Bound states of a network with seven attractive vertices and one lead

The wires are AB, BC, BE, CD, CJ, DF, FG, FH, GJ, HI, IK, IL, KL of length 1. A half-infinite lead starts at L. A continuous ψ has the energy ∫ψ′² + Σαψ(vertex)², with α = −1 at A, D, F, G, I, J and K; α = 0 at B and C; α = 2 at E, H and L. Count the levels λ = −κ² below the continuum, and bound them.

Bounds on λ and κ are rounded outwards (lower ones down, upper ones up), and for the supersolution κ coth κℓ is rounded down and κ/sinh κℓ up. Percentages and factors come from the printed bounds, and are rounded up.

For given vertex values, named after the vertices, the least energy is approached with ψ linear on the wires and nearly constant on the leads:

3B² + 3C² + D² + 3E² + 2F² + G² + 4H² + 2I² + J² + K² + 4L² − 2AB − 2BC − 2BE − 2CD − 2CJ − 2DF − 2FG − 2FH − 2GJ − 2HI − 2IK − 2IL − 2KL
= 3(E − B/3)² + (8/3)(B − 3A/8 − 3C/8)² − (3/8)(A + C)² + 3(C − D/3 − J/3)² + (2/3)(D − 3F/2 − J/2)² + (G − F − J)² − (1/2)(J + 3F)² + 4(F − H/4)² + (15/4)(H − 4I/15)² + (26/15)(I − 15K/26 − 15L/26)² + (11/26)(K − 41L/11)² − (27/11)L².

With three negative squares, there are exactly three negative levels.

Cutting every wire at its midpoint lowers all levels, and forcing ψ = 0 at a vertex's neighbours raises the lowest. Either way, each attractive vertex is left at the centre of a star, whose κ solves one equation.

vertex | cut star | pinned star
A | κ[tanh(κ/2)] = 1, κ ≤ 1.544 | unbound: Σ1/ℓ = 1 ≥ 1
D, G, J, K | κ[2 tanh(κ/2)] = 1, κ ≤ 1.044 | unbound: Σ1/ℓ = 2 ≥ 1
F, I | κ[3 tanh(κ/2)] = 1, κ ≤ 0.84 | unbound: Σ1/ℓ = 3 ≥ 1

So λ₁ ≥ −2.39. No pinned star binds, though the network does.

For given vertex values, the least energy plus κ²∫ψ² is a quadratic form. Its matrix Q has the diagonal α + κ×(leads) + Σκ coth κℓ and the off-diagonals −κ/sinh κℓ. At κ = 0.9, (κ coth κℓ, κ/sinh κℓ) is (1.256, 0.877) for ℓ = 1. Rounded down and applied to (100, 29, 16, 17, 8, 13, 20, 3, 2, 21, 2, 1), Q gives

A: 0.256×100 − 0.877×29 = 0.167
B: 3.768×29 − 0.877×(100 + 16 + 8) = 0.524
C: 3.768×16 − 0.877×(29 + 17 + 21) = 1.529
D: 1.512×17 − 0.877×(16 + 13) = 0.271
E: 3.256×8 − 0.877×29 = 0.615
F: 2.768×13 − 0.877×(17 + 20 + 3) = 0.904
G: 1.512×20 − 0.877×(13 + 21) = 0.422
H: 4.512×3 − 0.877×(13 + 2) = 0.381
I: 2.768×2 − 0.877×(3 + 2 + 1) = 0.274
J: 1.512×21 − 0.877×(16 + 20) = 0.18
K: 1.512×2 − 0.877×(2 + 1) = 0.393
L: 5.412×1 − 0.877×(2 + 2) = 1.904

Such a positive vector with no negative row (a supersolution) makes Q positive semidefinite, so λ₁ ≥ −0.81. In general Q has one negative pivot for each level below −κ². Take the pivots from A to L.

At κ = 0.892 they are 0.252, 0.694, 2.64, 1.21, 1.56, 2.07, 1.13, 4.01, 2.56, 0.024, 1.15, 3.74, and at 0.891 the negative one is J's −0.0056, so −0.7957 ≤ λ₁ ≤ −0.7938.
At κ = 0.762 they are 0.186, −0.876, 4.50, 1.19, 3.90, 1.86, 0.928, 3.71, 2.34, 0.0098, 0.746, 1.35, and at 0.761 the negative ones are B's −0.89 and L's −11, so −0.5807 ≤ λ₂ ≤ −0.5791.
At κ = 0.349 they are 0.040, −20.7, 3.17, 0.777, 3.09, 0.885, −0.0043, 275, 2.12, 5.79, 0.569, 0.0080, and at 0.348 the negative ones are B's −21, G's −0.0074 and L's −0.0017, so −0.12181 ≤ λ₃ ≤ −0.12110.

Against those upper bounds, κ² of the deepest cut stars overstates the binding energies by at most a factor of 3.1, 89% and a factor of 9.1, and the supersolution, with κ set just above the numerical ground state's, overstates the first by at most 2.1%.

With R the inverse of the zero-energy form's matrix, changing one α by −1/Rᵥᵥ makes that form singular, and a level passes through zero.

vertex | α | Rᵥᵥ | the count becomes
A | −1 | −65/27 | 2 for α ≥ −38/65 ≈ −0.585
B | 0 | 0 | 3 for every α
C | 0 | 7/27 | 4 for α < −27/7 ≈ −3.86
D | −1 | 1 | 4 for α < −2
E | 2 | 1/3 | 4 for α < −1
F | −1 | 7/27 | 4 for α < −34/7 ≈ −4.86
G | −1 | 1/27 | 4 for α < −28
H | 2 | 4/27 | 4 for α < −19/4
I | −1 | −5/3 | 2 for α ≥ −2/5
J | −1 | 1/3 | 4 for α < −4
K | −1 | −89/27 | 2 for α ≥ −62/89 ≈ −0.697
L | 2 | −11/27 | 2 for α ≥ 49/11 ≈ 4.45